The muonic molecule ppμ with rounded masses: bounding the mean square distance between particles 1 and 2 from both sides by a moment bootstrap

Particles 1, 2 and 3 move with masses 9, 9 and 1 and charges 1, 1 and −1, and their centre of mass is at rest. The distances of 1 and 2 from 3 are a and b, and from each other u. Throughout, ∇² stands for Σ∇ᵢ²/mᵢ and ∇f·∇g for Σ∇ᵢf·∇ᵢg/mᵢ, summed over the moving particles. E is the ground-state energy. In units with ħ = 1, in which the Coulomb energy of unit charges at unit distance is 1,
  H = −∇²/2 + V, with V = −1/a − 1/b + 1/u.
Take it as known from a trial state that E ≤ −0.49524. The trial state's other means are not bounds, however. The task is to bound the mean square distance between particles 1 and 2 in the exact state, without a basis set.

The configurations are |a − b| ≤ u ≤ a + b. The cosines of the triangle's angles at 1, 2 and 3 are c₁ = (a² + u² − b²)/(2au), c₂ = (b² + u² − a²)/(2bu) and c = (a² + b² − u²)/(2ab). The lowest state is unique and has no nodes, so it is a function of a, b and u that is symmetric in a and b. With Δ = ∇²,
  |∇a|² = 10/9, |∇b|² = 10/9, |∇u|² = 2/9, ∇a·∇b = c, ∇a·∇u = c₁/9, ∇b·∇u = c₂/9, Δa = 20/(9a), Δb = 20/(9b), Δu = 4/(9u).
The quantity to bound is the mean of O = u². In the trial state, which comes from a large variational calculation, this mean is about 12 (computed).

Let ψ be the lowest state, ⟨X⟩ the mean of X with weight |ψ|², and g = ∇ ln ψ. For any function f, ⟨f(H − E)⟩ = 0, which after integrating by parts reads
  ⟨f|g|²/2 + f(V − E) − Δf/4⟩ = 0.
For any vector field Y, integrating by parts gives
  ⟨Y·g + div Y/2⟩ = 0,
where div(h∇v) = ∇h·∇v + hΔv. Here Y and ∇f must stay bounded near the charges, have no jumps, and grow at most like a power, so that no boundary term is left. The bootstrap keeps a few of these identities, forgets that they come from a wave function, and allows any probability distribution of the configuration and of g that satisfies them. The bound is the most extreme mean of any allowed distribution. An identity that this distribution already satisfies can't improve it alone. One that it violates may not either, if other distributions tie with it. To prove a bound, add the identities with multipliers, so that f and Y become sums, and κ multiplies the virial theorem, ⟨|g|²/2 − V′/2⟩ = 0, where V′ is the derivative of V with respect to a dilation, which multiplies each term by its degree in length. Completing the square in g gives
  ⟨f(V − E) − κV′/2 − Δf/4 + div Y/2 − |Y|²/(2(f + κ))⟩ ≤ 0, provided that f ≥ 0 and f + κ ≥ 0.
As f ≥ 0, this stays true with E raised to −0.49524. Call the function in these brackets U. Then if O + U ≥ C everywhere, ⟨O⟩ ≥ C, and if O − U ≤ C everywhere, ⟨O⟩ ≤ C. “Proved” means that this was verified rigorously for all configurations by Bernstein subdivision. Proved bounds are rounded outwards. Limits are for ε → 0⁺, and a vanishing probability can still add to a mean that is large there. The distributions are rounded, so they meet even the kept identities only to within about 3% of their terms.

Each round scans a list of 25 simple identities for single additions, taking each f with its matching Y. It also looks for groups, by adding all the identities up to some degree and, if they gain, dropping the least useful in turn. It sets aside additions that gain too little, are numerically doubtful, or would bring more than 8 new identities or 18 in all. Of the rest it keeps the one with the largest estimate of ln(old gap/new gap)/(n + 1), even if another has a better bound. Here n is the number of identities added, and the gap is to the trial state's mean of O. Any other additions shown are picked afterwards, and only if their bounds are worse and don't nearly tie. The tests on the distributions also come afterwards, and play no part in the choice.

First the lower bound. Start with (1) and (2):
  (1) f = 1: ⟨|g|²⟩/2 − ⟨1/a⟩ − ⟨1/b⟩ + ⟨1/u⟩ − E = 0.
  (2) Y = ∇a + ∇b: ⟨∇a·g⟩ + ⟨∇b·g⟩ + 10⟨1/a⟩/9 + 10⟨1/b⟩/9 = 0.
With f = 1 and Y = ∇a + ∇b, ⟨O⟩ ≥ 0.2 is proved.

Round 1. Some of the candidate identities:
  (3) Y = ∇u: ⟨∇u·g⟩ + 2⟨1/u⟩/9 = 0.
  (4) Y = u∇u: ⟨u∇u·g⟩ + 1/3 = 0.
  (5) f = a + b: ⟨(a + b)|g|²⟩/2 − 5⟨1/a⟩/9 − 5⟨1/b⟩/9 − 2 − ⟨a/b⟩ + ⟨a/u⟩ − ⟨b/a⟩ + ⟨b/u⟩ − E⟨a + b⟩ = 0.
  (6) Y = a∇b + b∇a: ⟨b∇a·g⟩ + ⟨a∇b·g⟩ + 10⟨a/b⟩/9 + 10⟨b/a⟩/9 + ⟨c⟩ = 0.
  (7) The virial theorem, from ⟨[H, G]⟩ = 0 for the generator G of dilations: ⟨|g|²⟩/2 − ⟨1/a⟩/2 − ⟨1/b⟩/2 + ⟨1/u⟩/2 = 0.
  (8) Y = a∇a + b∇b: ⟨a∇a·g⟩ + ⟨b∇b·g⟩ + 10/3 = 0.
Adding identities to those kept so far would give (computed):
  (3), (4), (5), (6), (7) and (8): ⟨O⟩ ≥ 4.9
  (5), (6) and (8): ⟨O⟩ ≥ 1.1
  (3): ⟨O⟩ ≥ 0.8
Keep (3), (4), (5), (6), (7) and (8). Leaving one of them out would give, for example (computed):
  (3), (4), (5), (6) and (7) alone: ⟨O⟩ ≥ 4.1
  (3), (4), (5), (6) and (8) alone: ⟨O⟩ ≥ 2.5
With f = 0.2 + 5.2a + 5.2b, Y = (17 − a + 6b)∇a + (17 + 6a − b)∇b + (27u − 38)∇u and κ = 30, ⟨O⟩ ≥ 4.6 is proved.
The allowed distribution with the smallest ⟨O⟩ is about this one (computed), which no wave function has:
  probability 0.607 at a = 2.01, b = 1.35, u = 2.22 (80° apart as seen from 3), with g = −0.484∇a − 0.581∇b − 0.46∇u
  probability 0.36 at a = 2.08, b = 0.63, u = 1.45 (in line on the same side of 3), with g = −0.422∇a − 0.651∇b − 0.026∇u
  probability 0.033 at a = 4.55, b = 1.25, u = 5.8 (in line on opposite sides of 3), with g = −0.33∇a − 0.713∇b − 1.96∇u
  probability 0.0013ε² at a = 300/ε² + 0.5/ε, b = 300/ε² + 0.5/ε, u = 1/ε (both far away, in the same direction from 3), with g = −0.481∇a − 0.481∇b

Round 2. Some of the candidate identities, tested on this distribution with E = −0.49524:
  (9) f = u: ⟨u|g|²⟩/2 − ⟨1/u⟩/9 + 1 − ⟨u/a⟩ − ⟨u/b⟩ − E⟨u⟩ = 0.
    Here the left side is 1.03 − 0.06 + 1.00 − 0.96 − 1.98 + 1.02 ≈ 0.05.
  (10) Y = u∇a + u∇b: ⟨u∇a·g⟩ + ⟨u∇b·g⟩ + ⟨c₁ + c₂⟩/18 + 10⟨u/a⟩/9 + 10⟨u/b⟩/9 = 0.
    Here the left side is −1.48 − 1.74 + 0.05 + 1.07 + 2.20 ≈ 0.10.
  (11) Y = a∇u + b∇u: ⟨(a + b)∇u·g⟩ + ⟨c₁ + c₂⟩/18 + 2⟨a/u⟩/9 + 2⟨b/u⟩/9 = 0.
    Here the left side is −0.442 + 0.046 + 0.243 + 0.118 ≈ −0.035.
  (12) f = a² + b²: ⟨(a² + b²)|g|²⟩/2 − 10/3 − ⟨a²/b⟩ + ⟨a²/u⟩ − ⟨a⟩ − ⟨b²/a⟩ + ⟨b²/u⟩ − ⟨b⟩ − E⟨a² + b²⟩ = 0.
    Here the left side tends to +∞.
  (13) Y = a²∇b + b²∇a: ⟨b²∇a·g⟩ + ⟨a²∇b·g⟩ + 10⟨a²/b⟩/9 + 10⟨b²/a⟩/9 + ⟨ac⟩ + ⟨bc⟩ = 0.
    Here the left side tends to −∞.
Adding identities to those kept so far would give (computed):
  (9) and (10): ⟨O⟩ ≥ 5.6
  (11): no gain (meaning under about 1% of what is left to gain)
  (9), (12) and (13): ⟨O⟩ ≥ 6.7
Keep (9), (12) and (13). Leaving one of them out would give, for example (computed):
  (12) and (13) alone: ⟨O⟩ ≥ 5.5
With f = 1.2 + 5.3a + 5.3b + 5u + 1.7a² + 1.7b², Y = (22.4 + 2a + 9b + 1.6b²)∇a + (22.4 + 9a + 2b + 1.6a²)∇b + (40u − 70)∇u and κ = 40, ⟨O⟩ ≥ 6.5 is proved.
One more round was tried, but did not end in a better proved bound.

Now the upper bound. Start with (1) and (2).
No bound is found with these alone, so the search first adds (12), (13) and (14):
  (14) Y = a²∇a + b²∇b: ⟨a²∇a·g⟩ + ⟨b²∇b·g⟩ + 20⟨a⟩/9 + 20⟨b⟩/9 = 0.
With f = 230 + 40.33a² + 40.33b² and Y = (250 + 0.9a² + 36.3b²)∇a + (250 + 36.3a² + 0.9b²)∇b, ⟨O⟩ ≤ 134 is proved.
The allowed distribution with the largest ⟨O⟩ is about this one (computed), which no wave function has:
  probability 0.57 at a = 2.43, b = 0.53, u = 1.9 (in line on the same side of 3), with g = −0.554∇a − 0.969∇b
  probability 0.43 at a = 11.54, b = 1.24, u = 12.78 (in line on opposite sides of 3), with g = −0.075∇a − 0.898∇b
  probability 61ε⁴ at a = 1/ε² + 1/ε, b = 1/ε, u = 1/ε² (both far away, in line on the same side of 3), with g = −0.022∇a − 0.9∇b
  probability 59ε³ at a = 1/ε + ε, b = ε, u = 1/ε (particle 2 at 3, particle 1 far away, in line on the same side of 3), with g = −0.022∇a − 0.9∇b

Round 1. Some of the candidate identities, tested on this distribution with E = −0.49524:
  (8) as above.
    Here the left side is 1.85 − 0.98 + 3.33 ≈ 4.20.
  (7) as above.
    Here the left side is 0.866 − 0.136 − 0.711 + 0.167 ≈ 0.186.
Adding identities to those kept so far would give (computed):
  (8): ⟨O⟩ ≤ 44
  (7): ⟨O⟩ ≤ 105
Keep (8). With f = 30 + 22.77a² + 22.77b² and Y = (30 + 25a + 0.01a² + 20.5b²)∇a + (30 + 25b + 20.5a² + 0.01b²)∇b, ⟨O⟩ ≤ 46 is proved.

Round 2. Adding identities to those kept so far would give (computed):
  (7): no gain
  (3), (4), (6), (9), (10) and (11): ⟨O⟩ ≤ 28
  (3): ⟨O⟩ ≤ 43
  (5) and (6): no gain
Keep (3), (4), (6), (9), (10) and (11). Leaving one of them out would give, for example (computed):
  (3), (4), (9), (10) and (11) alone: ⟨O⟩ ≤ 37
  (3), (4), (6), (9) and (10) alone: ⟨O⟩ ≤ 31
With f = 39 + 46.7u + 22.552a² + 22.552b² and Y = (36 + 15a + 26b + 16u + 0.01a² + 20.3b²)∇a + (36 + 26a + 15b + 16u + 20.3a² + 0.01b²)∇b + (−130 − 60a − 60b + 130u)∇u, ⟨O⟩ ≤ 29.2 is proved.

Round 3. Some of the candidate identities:
  (15) Y = au∇a + bu∇b: ⟨au∇a·g⟩ + ⟨bu∇b·g⟩ + 10⟨u⟩/3 + ⟨ac₁⟩/18 + ⟨bc₂⟩/18 = 0.
  (16) f = u²: ⟨u²|g|²⟩/2 − 1/3 − ⟨u²/a⟩ − ⟨u²/b⟩ + ⟨u⟩ − E⟨u²⟩ = 0.
  (17) Y = u²∇a + u²∇b: ⟨u²∇a·g⟩ + ⟨u²∇b·g⟩ + 10⟨u²/a⟩/9 + 10⟨u²/b⟩/9 + ⟨u(c₁ + c₂)⟩/9 = 0.
  (18) Y = au∇b + bu∇a: ⟨bu∇a·g⟩ + ⟨au∇b·g⟩ + 10⟨au/b⟩/9 + 10⟨bu/a⟩/9 + ⟨ac₂⟩/18 + ⟨bc₁⟩/18 + ⟨uc⟩ = 0.
  (19) f = ab: ⟨ab|g|²⟩/2 − 5⟨a/b⟩/9 − 5⟨b/a⟩/9 − ⟨a⟩ + ⟨ab/u⟩ − ⟨b⟩ − ⟨c⟩/2 − E⟨ab⟩ = 0.
  (20) Y = ab∇a + ab∇b: ⟨ab∇a·g⟩ + ⟨ab∇b·g⟩ + ⟨a(10 + 3c)⟩/6 + ⟨b(10 + 3c)⟩/6 = 0.
Adding identities to those kept so far would give (computed):
  (15): ⟨O⟩ ≤ 28.0
  (15), (16), (17), (18), (19) and (20): ⟨O⟩ ≤ 18.1
  (17): ⟨O⟩ ≤ 28.1
  (7): ⟨O⟩ ≤ 27.7
Keep (15), (16), (17), (18), (19) and (20). Leaving one of them out would give, for example (computed):
  (15), (16), (17), (18) and (19) alone: ⟨O⟩ ≤ 21.7
  (15), (16), (17), (18) and (20) alone: ⟨O⟩ ≤ 26.4
With f = 78.7 + 64.5u + 15.42a² − 24ab + 15.42b² + 9.6u² and Y = (71.5 − 4.6a + 18b + 28u + 6.09a² − 13ab − 9au + 9.02b² + 10.5bu + 3u²)∇a + (71.5 + 18a − 4.6b + 28u + 9.02a² − 13ab + 10.5au + 6.09b² − 9bu + 3u²)∇b + (−225 − 10a − 10b + 100u)∇u, ⟨O⟩ ≤ 18.4 is proved.

Together, 6.5 ≤ ⟨O⟩ ≤ 18.4.